Two-orbital bosons with pair exchange on the comb at filling 1

Each site of the infinite comb (a backbone of A sites, each with one B site hanging from it) holds any number of bosons a and b, with n = n_a + n_b. An A site (1/2 of all) has 2 backbone bonds and 1 tooth bond, and a B site has 1 tooth bond.
H = −Σ_backbone K_ij − 3 Σ_tooth K_ij + Σ u_i, with K_ij = a_i†a_j + b_i†b_j + h.c. and u = 9n(n − 1) − 3(a†² + b†²)(a² + b²).
Bound e, the lowest energy per site at mean density ⟨n⟩ = 1.

Bounds and percentage ranges are rounded outwards (lower ends down, upper ends up). Gaps and other percentages come from the printed numbers.

Anderson's bound writes H as a sum of overlapping cluster Hamiltonians h, each at least its lowest level. A chemical potential handles the density: replacing u by v = u − 3n shifts e by −3. Each h conserves N = Σ n, so small N can be diagonalized (levels at or near the minimum are rounded down, to certified floors). For the tail of large N, h is bounded by a sum of one-site floors, since ±K_ij ≤ n_i + n_j, and (a†² + b†²)(a² + b²) ≤ n² gives u ≥ −9n + 6n².
A backbone bond has h = −K₁₂ + 0.2(v₁ + v₂). On |b, b⟩, |a, b⟩, |a, a⟩, |b², 0⟩, |ab, 0⟩, |a², 0⟩ (symmetrized) it is [−1.2, 0, 0, −2, 0, 0; 0, −1.2, 0, 0, −2, 0; 0, 0, −1.2, 0, 0, −2; −2, 0, 0, 1.2, 0, −1.2; 0, −2, 0, 0, 2.4, 0; 0, 0, −2, −1.2, 0, 1.2]. For N = 0…4 the lowest levels are 0, −1.6, −2.6881, −2.529, −1.8. For whole n the floor is 1.2n² − 3.4n ≥ 3n − 8.4 on each end, so h ≥ 3N − 16.8, which is at least −1.8 from N = 5 on.
A tooth bond, from A to B, has h = −3K₁₂ + 0.6v₁ + v₂. For N = 0…4 the lowest levels are 0, −5.459, −8.8622, −7.827, −4.694. For whole n the floor is 3.6n² − 10.2n ≥ 8n − 22.2 on A and 6n² − 15n ≥ 8n − 22 on B, so h ≥ 8N − 44.2, which is at least −4.2 from N = 5 on.
So e ≥ 3 + 1/2 × (−2.6881) + 1/2 × (−8.8622) ≥ −2.776.

For the star of bonds around an A site, let h be 0.91u − 1.7n at the centre, plus the mean of 0.09u − 0.27n − K over its 2 backbone neighbours, plus u − 1.97n − 3K for its tooth neighbour. For N = 0…8 the lowest levels are 0, −4.889, −7.642, −7.992, −8.251, −8.2622, −8.165, −7.564, −6.846, and none is below −5.814 from there to N = 14. For whole n the floor is 5.46n² − 13.89n ≥ 2n − 10.43 on the centre, 0.27n² − 1.04n ≥ 2n − 8.52 on each of 2 tips and 6n² − 13.97n ≥ 2n − 9.97 on one tip, so h ≥ 2N − 37.44, which is at least −7.44 from N = 15 on. The stars add up to H with u replaced by u − 1.97n, so e ≥ 1.97 + 1/2 × (−8.2622) ≥ −2.162.

Trial states bound e from above. The best Gutzwiller product of one-site states that was found has probabilities P(0), P(1), … ≈ 0.182, 0.612, 0.197, 0.009, <0.001, … with a condensate amplitude of 0.86 on A, and 0.179, 0.680, 0.138, 0.003, <0.001, … with a condensate amplitude of 0.77 on B. From its unrounded amplitudes, on-site energy 1.4529 and hopping −2.7195 give e ≤ −1.266. Products of clusters of 2 sites, holding all the tooth bonds, give −1.854. Matrix-product states of bond dimension 2, 4 and 8 give −1.583, −1.949 and −2.014.

In the table, a cluster's bonds first have equal weights within a class, each with its share of its ends. Then each u, n and bond gets its own weight. The chemical potential is optimized for every entry. Sectors up to the listed N (lower for a row's smaller clusters) are certified one by one, on symmetric states, which hold the lowest level by Perron–Frobenius. Gaps from the reweighted bounds to −2.014 are relative to T = 2.99, the size of the hopping energy in the matrix-product state.
clusters | sites | N ≤ | states in the largest sector | e ≥ (equal) | e ≥ (reweighted) | gap | seconds
bonds | 2, 2 | 18 | 1330 | −2.776 | −2.773 | 25% | 1
pairs of adjacent bonds of one class + tooth bonds | 3, 2 | 8 | 671 | −2.621 | −2.595 | 19% | 0.3
stars | 4 | 16 | 125829 | −2.176 | −2.156 | 4.7% | 71
sections 2 sites long | 4 | 10 | 9752 | −2.178 | −2.178 | 5.5% | 0.6

Once averaged over the lattice's symmetries, a state has the same ⟨n⟩, ⟨u⟩ and ⟨K⟩ throughout each class, and reweighting exploits that. The optimum of the equally weighted stars has these uncertified averages:
part | averages | its best share of the class's u or K
α: 1 A site of degree 3 | ⟨n⟩ = 1.04, ⟨u⟩ = 1.32 | 0.91
β: 2 A sites of degree 1 | ⟨n⟩ = 1.00, ⟨u⟩ = 0.68 | 0.09
γ: 1 B site of degree 1 | ⟨n⟩ = 0.97, ⟨u⟩ = 0.90 | 1.00
2 backbone bonds α–β | ⟨K⟩ = 1.03 | 1.00
1 tooth bond α–γ | ⟨K⟩ = 1.80 | 1.00
After reweighting, ⟨u⟩ = 1.23 on A sites, ⟨u⟩ = 0.92 on B sites, ⟨K⟩ = 1.13 on backbone bonds and ⟨K⟩ = 1.78 on tooth bonds. Leaving the weights of n or of u unoptimized gives −2.157 or −2.171. With all weights free, also making equivalent sites agree on every P(n) up to n = 4 gives −2.152. At the reweighted optimum (−2.156) the 4-site cluster has N = 4 and 5 with weights 0.97 and 0.03. Thus −2.152 ≤ e ≤ −2.014, and the Gutzwiller bound is too high by 25% to 30% of T.

With the hopping scaled by s, using reweighted sections 2 sites long:
s | e ≥ | Gutzwiller e ≤
1/4 | −0.198 | 0.000
1/2 | −0.707 | −0.149
3/4 | −1.394 | −0.635
5/4 | −3.018 | −1.983
3/2 | −3.895 | −2.759
2 | −5.722 | −4.431
As e is concave in s, the true hopping energy at s = 1 is at least (−5.722 + 2.014)/1 = −3.708 and at most (−2.014 + 0.707)/0.5 = −2.614.